Consistent marginals for the spin-½ Heisenberg J₁–J₂–J₃ chain

Each site n ∈ ℤ has a spin Sₙ of length ½ (ħ = 1), and

H = Σₙ [Sₙ·Sₙ₊₁ + 0.5 Sₙ·Sₙ₊₂ + 2 Sₙ·Sₙ₊₃].

Bound the ground-state energy per site, e, by requiring a cluster's density matrix to look translation invariant.

Gaps and percentages come from the printed, rounded numbers, unless stated otherwise.

On S₁…S₇, sharing each term equally among its copies gives

K = (1/6) (S₁·S₂ + S₂·S₃ + S₃·S₄ + S₄·S₅ + S₅·S₆ + S₆·S₇) + (1/10) (S₁·S₃ + S₂·S₄ + S₃·S₅ + S₄·S₆ + S₅·S₇) + (1/2) (S₁·S₄ + S₂·S₅ + S₃·S₆ + S₄·S₇),

whose translates add up to H. The sectors of K begin at −1.2802 for total spin ½ (14 multiplets), −0.802 for 3/2 (14), −0.116 for 5/2 (6) and 0.875 for 7/2 (1). So e ≥ −1.281 (bounds are verified and rounded outwards). Averaged over translations, the true state has the same reduced density matrix (marginal) on S₁…S₆ and S₂…S₇, and minimizing ⟨K⟩ under that condition raises the bound to −1.055. To see what matters, each row below requires one more operator to have the same mean on all its copies in the cluster. Each was picked for its gain and simplicity, from up to 13 tried at that step.

operator | copies' means in the previous optimal density matrix | e ≥ | part of the full gain so far | lost if only this row is dropped (from unrounded values)
Sₙ·Sₙ₊₃ | −0.49, −0.72, −0.72, −0.49 | −1.168 | 50% | 94%
Sₙ·Sₙ₊₁ | −0.22, −0.44, −0.12, −0.12, −0.44, −0.22 | −1.069 | 94% | 42%
Sₙ·Sₙ₊₂ | 0.189, 0.138, 0.147, 0.138, 0.189 | −1.055 | 100% | 6%

The multipliers of these conditions add terms that cancel between translates. Rounded, they give the certificate

K′ = 0.5 S₃·S₄ + 0.5 S₄·S₅ + 0.25 S₁·S₃ + 0.25 S₅·S₇ + S₁·S₄ + S₄·S₇.

The cluster also holds S₂ and S₆, which this operator leaves free but the sectors count. The sectors of K′ begin at −(3 + √30)/8 ≈ −1.060 for total spin ½, −(3 + √30)/8 ≈ −1.060 for 3/2, −(3 + √30)/8 ≈ −1.060 for 5/2 and 0.875 for 7/2. So e ≥ −1.060. The last row's −1.055 uses the multipliers before rounding, in a separate certificate.

Matrix-product states of bond dimension χ give e ≤ −0.744 (χ = 2), −0.882 (χ = 4), −0.946 (χ = 8), −0.956 (χ = 16) and −0.962 (χ = 32). The best product state found has −0.625, so the correlation energy is about 0.337. The table's three lower bounds impose no condition, equal means for the terms of H, and equal marginals. The gap from the third to −0.962 is given relative to the correlation energy.

cluster | states | no condition | terms of H | marginals | gap | time
S₁…S₄ | 16 | −1.753 | −1.518 | −1.518 | 165% | 0.4 s
S₁…S₅ | 32 | −1.517 | −1.516 | −1.516 | 164% | 0.04 s
S₁…S₆ | 64 | −1.526 | −1.516 | −1.516 | 164% | 0.06 s
S₁…S₇ | 128 | −1.281 | −1.055 | −1.055 | 28% | 0.08 s
S₁…S₈ | 256 | −1.210 | −1.054 | −1.051 | 26% | 0.1 s
S₁…S₉ | 512 | −1.117 | −1.051 | −1.047 | 25% | 0.3 s
S₁…S₁₀ | 1024 | −1.133 | −1.047 | −1.041 | 23% | 11 s

Hence −1.041 ≤ e ≤ −0.962. The lower bound comes from the marginals on S₁…S₁₀, by a separate certificate that is not printed. On S₁…S₁₀, operators outside H close 7% of the gap left at −1.047.

uncertified mean | optimum on 7 spins | on 10 | trial state
Sₙ·Sₙ₊₁ | −0.196 | −0.156 | −0.228
Sₙ·Sₙ₊₂ | 0.145 | 0.121 | 0.169
Sₙ·Sₙ₊₃ | −0.465 | −0.472 | −0.409

The optimum has entropy 2.87 bits on S₁…S₇ but 3.09 on S₁…S₆, a drop that no translation-invariant state can have. On S₁…S₁₀ the drop is 0.87 bits.

With coefficient g on O = Sₙ·Sₙ₊₃, equal marginals within S₁…S₈ and freshly optimized trial states with χ ≤ 16 give:

g | e ≥ | e ≤ | product state | gap | ⟨O⟩ at the optimum | in the trial state
0.5 | −0.462 | −0.434 | −0.250 | 15% | −0.263 | −0.216
1 | −0.626 | −0.576 | −0.375 | 25% | −0.375 | −0.336
2 | −1.051 | −0.956 | −0.625 | 29% | −0.467 | −0.405
3 | −1.531 | −1.371 | −0.875 | 32% | −0.487 | −0.421
4 | −2.022 | −1.796 | −1.125 | 34% | −0.494 | −0.427